Two spinless fermions in a triple well, in one dimension

Two spinless fermions (ħ = m = 1) move in the continuum on the whole line, in the potential v(x) = −3 exp(−(x + 2)²) − 3 exp(−x²) − 4 exp(−(x − 2)²). They have the Gaussian repulsion w(r) = 0.5 exp(−4r²). E is the lowest level, and E′ the second level.

Bounds, including those on v, orbital energies and Onsager's cost, are rounded outwards (lower ones down, upper ones up). Tabulated gaps come from the printed numbers.

Cutting the line at ±7 with Neumann conditions can only lower E, and v ≥ −0.001 outside. With one or two particles out there, their repulsion dropped and the rest bounded as below, the energy is at least −3.036 − 0.001 = −3.037 or −2 × 0.001 = −0.002. So a lower bound for |x| < 7 holds on the whole line, up to −3.037.

Inside the cuts, orbitals 1 to 4 have energies of at least −3.03533, −2.44694, −1.95923, −1.06545. Dropping w gives E ≥ −3.03533 − 2.44694 = −5.48227.

Onsager: w is positive definite, so the two particles with countercharges 0.2, 0.3 and 0.5 at −2, 0 and 2 have energy ≥ 0, self-terms included. In place of their repulsion, v gains 0.2w(|x + 2|) + 0.3w(|x|) + 0.5w(|x − 2|), at a cost of ½(2 + 0.2² + 0.3² + 0.5²)w(0) + 0.21w(2) + 0.1w(4) ≤ 0.596. The new levels inside the cuts give E ≥ −2.910 − 2.373 − 0.596 = −5.879, worse than dropping w.

A preliminary trial state gives E ≤ −5.47. Bazley's inequality w ≥ P[P(w + c)⁻¹P]⁻¹P − c holds for any projection P and shift c > 0. If P keeps the orbital products with energy under the cutoff −5.47 + c, all others stay at or above −5.47, and a finite matrix gives the bound. For the orbitals (1,2) alone, ⟨w⟩ ≈ 0.0345 − 0.0302 ≈ 0.0043 would become 1/3.301 − 0.3 ≈ 0.0029 at c = 0.3. The cutoff −5.17 keeps one state and gives −5.480. The best trial state's main configurations in the first eight orbitals have these uncertified weights.
orbitals | energy | in that matrix's lowest state | in the best trial state
(1,2) | −3.03533 − 2.44694 = −5.48227 | 1.0000 | 0.9999
all others | – | under 0.0005 | 0.0001

Rayleigh–Ritz with walls at ±7 gives upper bounds, and gaps are relative to w's effect, 0.00415.
c | cutoff | Neumann states | lower | upper | gap | time
0.3 | −5.17 | 1 | −5.4794 | −5.4779 | 36% | 20 ms
1.5 | −3.97 | 4 | −5.47843 | −5.47802 | 9.9% | 20 ms
3 | −2.47 | 11 | −5.47825 | −5.47805 | 4.8% | 30 ms
5 | −0.47 | 34 | −5.47818 | −5.47807 | 2.7% | 30 ms
10 | 4.53 | 112 | −5.478138 | −5.478103 | 0.84% | 40 ms
30 | 24.53 | 426 | −5.4781252 | −5.4781217 | 0.084% | 0.17 s
With fewer states, Neumann cuts at ±3 give −5.674 inside and −4.629 outside, and walls there give −5.314. Neumann cuts at ±4 give −5.481 inside and −3.111 outside, and walls there give −5.475. Altogether −5.4781252 ≤ E ≤ −5.4781217. Even without w, the enclosures of the orbital energies would leave a gap of 1.5×10⁻⁶.

The same method encloses the other states.
state | bound without w (inside the cuts) | main orbitals and weight | lower | upper | minus E
second level | −4.99456 | (1,3), over 99% | −4.9874461 | −4.9874415 | [0.4906756, 0.4906837]
third level | −4.40617 | (2,3), over 99% | −4.3984772 | −4.3984726 | [1.0796445, 1.0796526]

Other repulsions give:
w | E | E′ − E
0.05 exp(−4r²) | [−5.48183, −5.48182] | [0.48800, 0.48802]
0.125 exp(−4r²) | [−5.48120, −5.48119] | [0.48846, 0.48848]
0.25 exp(−4r²) | [−5.48016, −5.48014] | [0.48919, 0.48923]
0.75 exp(−4r²) | [−5.47618, −5.47616] | [0.49210, 0.49214]